A sum of squares for the Ising model in a tilted field on a bow tie

Each site has a spin ½ with Pauli matrices X, Y, Z, and a string is a product of these. Enclose the lowest eigenvalue E₀ of
  (a) H = 2Z₁Z₂ + 3Z₁Z₃ + 3Z₂Z₃ + 3Z₃Z₄ + 3Z₃Z₅ + 2Z₄Z₅ − 5X₁ − 5X₂ − X₃ − 5X₄ − 5X₅ − 2Z₁ − 2Z₂ − Z₃ − 2Z₄ − 2Z₅
  (b) H = −3Z₁Z₂ − 2Z₁Z₃ − 2Z₂Z₃ − 2Z₃Z₄ − 2Z₃Z₅ − 3Z₄Z₅ − 5X₁ − 5X₂ − 5X₃ − 5X₄ − 5X₅ − Z₁ − Z₂ − 2Z₃ − Z₄ − Z₅

Bounds are rounded outwards (lower ones down, upper ones up). Unless stated otherwise, percentages come from the rounded numbers as printed.

(a) Giving each term its own lowest eigenvalue, E₀ ≥ −46. The aim is to write the energy as a constant plus squares A†A, whose means cannot be negative. H is unchanged by the site permutations (1 4 2 5) and (1 2). Average the ground state over the group that these generate, and write ≃ between operators that then have equal means. Then H ≃ 4Z₁Z₂ + 12Z₁Z₃ − 20X₁ − X₃ − 8Z₁ − Z₃. In A†A, two strings with real coefficients leave a cross term only if they commute, and a relative factor i reverses that. Take
  A₁ = 10 + 2Z₁Z₂ + 5Z₁Z₃ − 10X₁ − 3Z₁
    A₁² = 238 + 40Z₁Z₂ + 100Z₁Z₃ − 200X₁ − 60Z₁ + 20Z₂Z₃ − 12Z₂ − 30Z₃ ≃ 238 + 40Z₁Z₂ + 120Z₁Z₃ − 200X₁ − 72Z₁ − 30Z₃
  A₂ = 2 + 2Z₃ − iY₃
    A₂†A₂ = 9 + 8Z₃ − 4X₃
Let W = A₁² + 2A₂†A₂, and compare it with the energy term by term:
operator | coefficient in W | in 10H
Z₁Z₂ | 40 | 40
Z₁Z₃ | 120 | 120
X₁ | −200 | −200
X₃ | 2·(−4) = −8 | −10
Z₁ | −72 | −80
Z₃ | −30 + 2·8 = −14 | −10
1 | 238 + 2·9 = 256 | 0
So 10H ≃ W − 256 − 2X₃ − 8Z₁ + 4Z₃. As ⟨W⟩ ≥ 0 and no string's mean exceeds 1 in size, E₀ ≥ (−256 − 2 − 8 − 4)/10 = −27.

For an upper bound, take these blocks side by side (unnormalized, with Z = 1 on ↑):
  4|↑↑⟩ + 2|↑↓⟩ + 2|↓↑⟩ + |↓↓⟩ on sites 1 and 2, with ⟨X₁⟩ = ⟨X₂⟩ = 4/5, ⟨Z₁⟩ = ⟨Z₂⟩ = 3/5, ⟨Z₁Z₂⟩ = 9/25
  2|↓↑⟩ + |↓↓⟩ on sites 3 and 5, with ⟨X₃⟩ = 0, ⟨Z₃⟩ = −1, ⟨X₅⟩ = 4/5, ⟨Z₅⟩ = 3/5, ⟨Z₃Z₅⟩ = −3/5
  2|↑⟩ + |↓⟩ on site 4, with ⟨X₄⟩ = 4/5, ⟨Z₄⟩ = 3/5
A term's mean is the product of its parts' means in the blocks. This gives ⟨H⟩ = 2·(9/25) + 3·(3/5)·(−1) + 3·(3/5)·(−1) + 3·(−1)·(3/5) + 3·(−3/5) + 2·(3/5)·(3/5) − 5·(4/5) − 5·(4/5) − 5·(4/5) − 5·(4/5) − 2·(3/5) − 2·(3/5) + 1 − 2·(3/5) − 2·(3/5) = −25.56.

Hence −27 ≤ E₀ ≤ −25.56, a gap of 5.6% of the trial energy's depth below the spectrum's mean (at 0). Numerically (uncertified) E₀ ≈ −25.8232, so the lower bound has 82% of the slack. Of the unrounded lower bound's slack in the ground state, in shares rounded to add up, the squares in turn hold 51%, 6%, and the leftover terms 43%.

(b) Term by term, E₀ ≥ −45. Average as before. Then H ≃ −6Z₁Z₂ − 8Z₁Z₃ − 20X₁ − 5X₃ − 4Z₁ − 2Z₃. Take
  A₁ = 5 − Z₁Z₃ − Z₂Z₃ − 3X₃ − 2Z₃
    A₁² = 40 − 10Z₁Z₃ − 10Z₂Z₃ − 30X₃ − 20Z₃ + 2Z₁Z₂ + 4Z₁ + 4Z₂ ≃ 40 − 20Z₁Z₃ − 30X₃ − 20Z₃ + 2Z₁Z₂ + 8Z₁
  A₂ = 1 − 4Z₁Z₃ + Z₂Z₃ + Z₃ + 3iY₁Z₃
    A₂†A₂ = 28 − 8Z₁Z₃ + 2Z₂Z₃ + 2Z₃ − 8Z₁Z₂ − 8Z₁ − 24X₁ + 2Z₂ ≃ 28 − 6Z₁Z₃ + 2Z₃ − 8Z₁Z₂ − 6Z₁ − 24X₁
Let W = 4A₁² + 19A₂†A₂:
operator | in W | in 24H
Z₁Z₂ | 4·2 + 19·(−8) = −144 | −144
Z₁Z₃ | 4·(−20) + 19·(−6) = −194 | −192
X₁ | 19·(−24) = −456 | −480
X₃ | 4·(−30) = −120 | −120
Z₁ | 4·8 + 19·(−6) = −82 | −96
Z₃ | 4·(−20) + 19·2 = −42 | −48
1 | 4·40 + 19·28 = 692 | 0
So 24H ≃ W − 692 + 2Z₁Z₃ − 24X₁ − 14Z₁ − 6Z₃. Thus E₀ ≥ (−692 − 2 − 24 − 14 − 6)/24 = −123/4 = −30.75.

For an upper bound, take these blocks side by side:
  7|↑↑⟩ + 3|↑↓⟩ + 3|↓↑⟩ + 2|↓↓⟩ on sites 1 and 2, with ⟨X₁⟩ = ⟨X₂⟩ = 54/71, ⟨Z₁⟩ = ⟨Z₂⟩ = 45/71, ⟨Z₁Z₂⟩ = 35/71
  3|↑⟩ + |↓⟩ on site 3, with ⟨X₃⟩ = 3/5, ⟨Z₃⟩ = 4/5
  7|↑↑⟩ + 3|↑↓⟩ + 3|↓↑⟩ + 2|↓↓⟩ on sites 4 and 5, with ⟨X₄⟩ = ⟨X₅⟩ = 54/71, ⟨Z₄⟩ = ⟨Z₅⟩ = 45/71, ⟨Z₄Z₅⟩ = 35/71
This gives ⟨H⟩ = −3·(35/71) − 2·(45/71)·(4/5) − 2·(45/71)·(4/5) − 2·(4/5)·(45/71) − 2·(4/5)·(45/71) − 3·(35/71) − 5·(54/71) − 5·(54/71) − 5·(3/5) − 5·(54/71) − 5·(54/71) − 45/71 − 45/71 − 2·(4/5) − 45/71 − 45/71 ≤ −29.3605.

Hence −30.75 ≤ E₀ ≤ −29.3605, a gap of 4.7% of the trial energy's depth below the spectrum's mean (at 0). Numerically E₀ ≈ −29.5704, so the lower bound has 85% of the slack. The squares hold 23%, 22%, and the leftover terms 55%.